Heat-bath dynamics of the Blume–Emery–Griffiths chain

Each site of an infinite chain has a spin +, 0 or −. A configuration's weight has a factor 3 for each bond ++ or −−. At rate 1 each site is redrawn given all the others. Bound the generator's gap Δ in equilibrium.

All bounds are rounded outwards (lower ones down, upper ones up). The percentage width comes from the printed bounds, as does the percentage after “at least”, which is rounded down.

Minus the generator is H = Σhᵢ, with projectors hᵢ = 1 − (conditional average over site i). In each context, with a dot for that site, the odds of +:0:− are
9:1:1 in +·+
3:1:1 in +·0 0·+
3:1:3 in +·− −·+
1:1:1 in 0·0
1:1:3 in 0·− −·0
1:1:9 in −·−

Path coupling gives Δ ≥ κ if a one-site difference between two copies always heals faster, by κ, than it spreads. The difference heals at rate 1, and spreads at the total variation by which it shifts a neighbour's law. When the site beyond is +, 0, −, that is:
difference | either side | worst total
+/0 | 12/55, 4/15, 8/35 | 8/15
+/− | 30/77, 2/5, 30/77 | 4/5
0/− | 8/35, 4/15, 12/55 | 8/15
So κ = 1 − 4/5 = 1/5.

H² is H plus anticommutators, and only nearby ones can be negative. They obey {hᵢ,hⱼ} ≥ −c(hᵢ + hⱼ), with c the largest canonical correlation below 1 between the two sites, given the rest. The leading cases, one for each nonzero value:
context | joint weights | c²
+··+ | [[27,3,3], [3,1,1], [3,1,3]] | 148225x² − 20344x + 144 = 0, x = 0.130
+··0 | [[9,3,3], [1,1,1], [1,1,3]] | 28875x² − 4520x + 48 = 0, x = 0.145
+··− | [[9,3,9], [1,1,3], [1,1,9]] | 148225x² − 20904x + 144 = 0, x = 0.134
0··0 | [[3,1,1], [1,1,1], [1,1,3]] | (225x − 4)(25x − 4) = 0, x = 4/25
So c ≤ 2/5: H² ≥ (1 − 2c)H gives Δ ≥ 1/5.

The transfer matrix on +, 0, − is [[3,1,1], [1,1,1], [1,1,3]]. From (x − 2)(x² − 5x + 2) = 0 its top eigenvalue is (5 + √17)/2, with eigenvector (1, 0.5616, 1). Unrounded, these give P(++) = 0.284, P(+0) = 0.053, P(+−) = 0.095, P(0+) = 0.053, P(00) = 0.030, P(0−) = 0.053, P(−+) = 0.095, P(−0) = 0.053, P(−−) = 0.284.

Upper bounds. A test function Σₓe^(ikx)uₓ gives Δ ≤ f/S, its Dirichlet form over its variance, per site. Below, [w] is 1 where the string w occurs and 0 elsewhere. For u = spin at k = 0, f sums probability × rate × |change|² over one direction of each move that contributes: +(0→+)+ 0.02076 × 9/11 × 1; +(0→+)0 0.01166 × 3/5 × 1; +(0→+)− 0.02076 × 3/7 × 1; +(−→+)+ 0.02076 × 9/11 × 4; +(−→+)0 0.01166 × 3/5 × 4; +(−→+)− 0.06227 × 3/7 × 4; +(−→0)+ 0.02076 × 1/11 × 1; +(−→0)0 0.01166 × 1/5 × 1; +(−→0)− 0.06227 × 1/7 × 1; 0(0→+)+ 0.01166 × 3/5 × 1; 0(0→+)0 0.006545 × 1/3 × 1; 0(0→+)− 0.01166 × 1/5 × 1; 0(−→+)+ 0.01166 × 3/5 × 4; 0(−→+)0 0.006545 × 1/3 × 4; 0(−→+)− 0.03497 × 1/5 × 4; 0(−→0)+ 0.01166 × 1/5 × 1; 0(−→0)0 0.006545 × 1/3 × 1; 0(−→0)− 0.03497 × 1/5 × 1; −(0→+)+ 0.02076 × 3/7 × 1; −(0→+)0 0.01166 × 1/5 × 1; −(0→+)− 0.02076 × 1/11 × 1; −(−→+)+ 0.06227 × 3/7 × 4; −(−→+)0 0.03497 × 1/5 × 4; −(−→+)− 0.1868 × 1/11 × 4; −(−→0)+ 0.06227 × 1/7 × 1; −(−→0)0 0.03497 × 1/5 × 1; −(−→0)− 0.1868 × 1/11 × 1. S is the Fourier sum of the covariances at all distances, and both come from unrounded values. The best few distinct bounds from each length of string, with k the best multiple of π/2 or π/3 for each u:
u | mean | covariance at distance 0, 1, … | k | S | f | Δ ≤
spin | 0 | 0.864, 0.379, 0.166 | 0 | 2.21 | 0.585 | 0.265
[+] | 0.432 | 0.245, 0.0975, 0.0418 | 0 | 0.589 | 0.175 | 0.298
[0] | 0.136 | 0.118, 0.0113, 0.00109 | 0 | 0.1427 | 0.1150 | 0.806
[+] − [0] | 0.296 | 0.481, 0.120, 0.0440 | 0 | 0.874 | 0.405 | 0.464
[++] | 0.284 | 0.203, 0.106, 0.0422 | 0 | 0.564 | 0.235 | 0.417
[+−] | 0.0947 | 0.0857, −0.00896, −0.00441 | π/3 | 0.0853 | 0.101 | 1.19
[+++] | 0.187 | 0.152, 0.0880, 0.0459 | 0 | 0.4839 | 0.2626 | 0.543
[++−] | 0.0623 | 0.0584, −0.00388, −0.00388 | π/3 | 0.0623 | 0.0807 | 1.30
Optimizing u on 2, 3, 4, 5 sites (6, 18, 54, 162 parameters, 0.2 s) gives Δ ≤ 0.2644, 0.2643, 0.2643, 0.2643 at k = 0.

Lower bounds. Let εₘ be the least nonzero level of m consecutive terms with the worst fixed boundary. Terms more than 1 apart commute, so their products are ≥ 0, and ‖h‖ ≤ 1. Squaring the block and adding its translates, as Knabe did, then gives Δ ≥ (mεₘ − 1)/(m − 1). Gosset and Mozgunov's weights j(m + 1 − j) on the terms give (35/32)(ε₅ − 1/7) at m = 5. A semidefinite program also finds a γ for which H² − γH splits into positive m-term pieces and positive distant products, so Δ ≥ γ.
m | largest matrix | εₘ ≥ | that boundary | Knabe | Gosset–Mozgunov | unknowns in the program | γ | seconds
2 | 9 | 3/5 | 0…0 | 1/5 | 1/5 | 27 | 0.2596 | 0.06
3 | 27 | 0.4554 | 0…0 | 0.1831 | 0.215 | 324 | 0.2628 | 0.2
4 | 81 | 0.3883 | 0…0 | 0.1844 | 0.224 | – | not run | 0.05
5 | 243 | 0.3517 | 0…0 | 0.189 | 0.228 | – | not run | 0.4

So 0.2628 ≤ Δ ≤ 0.2643, a width of 0.57% of the upper bound. The level ε₅ exceeds Δ by at least 33%.